An off-centre donor in a parabolic well and a parallel magnetic field

The confinement has ω_x = 0.25, and B = 0.25 lies along z. In effective atomic units and without spin, H = ½(p + A)² + 0.03125(x − 1)² − 1/r, with A = (0, 0.25x, 0). Enclose E, the second level with even parity under z → −z, in the 3D continuum.

Bounds, including intermediate ones, are rounded outwards (lower ones down, upper ones up). Gaps and percentages come from the printed numbers.

Expanded, H = H₀ − 1/r with H₀ = ½p² + 0.0625x² − 0.0625x + 0.25x p_y + 0.03125. Its normal modes have Ω⁴ − 0.125Ω² = 0, or Ω = 0 and 0.3536, and motion along z is free. So its spectrum in the sector starts at E₀ ≈ 0.1768.

Giving 0.195p² to the attraction puts its level n = 2 at −0.125/0.39. Then H₀ − 0.195p² has Ω⁴ − 0.07625Ω² = 0, or Ω = 0 and 0.2761; and a classical minimum of −39/704, so it's at least 0.0826. Together, E ≥ −0.2380.

To prove E ≥ ε, show that H − ε has at most one negative eigenvalue. For a share t of the kinetic energy, write H − ε = [t(p² + λ²)/2 − 1/r] + W. The bracket is diagonal in the Sturmians, which are Coulomb functions with the common exponent λ and ⟨1/r⟩ = 1. Its entries are tλn − 1, with n = radial nodes + ℓ + 1, so only the first few are negative. If W ≥ 0, then W ≥ WP(PWP)⁻¹PW for any projector P (Aronszajn), and with P on a few Sturmians that leaves a finite matrix.

Now P takes all Sturmians with n ≤ N. The upper bound is Rayleigh–Ritz's in the same shells, with its own λ, and both are checked in interval arithmetic.
N | functions | λ | t | lower | upper | gap/binding | seconds, given λ
2 | 4 | 1.1 | 0.36 | −0.117 | 0.043 | 0.70 | 0.02
3 | 10 | 1.1 | 0.334 | −0.092 | 0.005 | 0.43 | 0.04
5 | 35 | 1.1 | 0.306 | −0.064 | −0.038 | 0.11 | 0.06
7 | 84 | 1.1 | 0.297 | −0.0547 | −0.0472 | 0.033 | 0.1
10 | 220 | 1.5 | 0.179 | −0.05108 | −0.04993 | 0.0051 | 0.4
14 | 560 | 1.5 | 0.179 | −0.050300 | −0.050205 | 4.2e-4 | 4
With E₀ ≈ 0.1767767, the binding energy obeys 0.226981 ≤ E₀ − E ≤ 0.227077, and relative gaps use its lower end. The earlier lower bound falls short of the best upper one by 83% (shared kinetic energy).

Keeping only the lowest angular momenta, at N = 10 and the same λ, with t searched afresh:
max ℓ | its weight in ψ at N = 14 (uncertified) | lower | upper
0 | 0.0158 | −0.28 | 0.27
1 | 0.8017 | −0.117 | 0.008
2 | 0.1086 | −0.091 | −0.014
3 | 0.0586 | −0.065 | −0.040
4 | 0.0070 | −0.062 | −0.0432

The best Ritz function's moments (uncertified) are ⟨1/r⟩ ≈ 0.365, ⟨x²⟩ ≈ 2.79, ⟨y²⟩ ≈ 6.90, ⟨z²⟩ ≈ 3.75, ⟨x⟩ ≈ 0.865 and ⟨L_z⟩ ≈ −0.637.

Other levels, bounded the same way:
sector | level | lower | upper | level − E ≥ | ≤
odd in z | 1 | −0.00308 | −0.00246 | 0.04712 | 0.04784
even in z | 1 | −0.43367 | −0.43362 | −0.38347 | −0.38332

Varying B:
B | E₀ | binding at least | at most
0.0875 | 0.1324 | 0.17684 | 0.17698
0.175 | 0.1526 | 0.20274 | 0.20299
0.25 | 0.1768 | 0.22698 | 0.22708
0.35 | 0.2151 | 0.25835 | 0.25907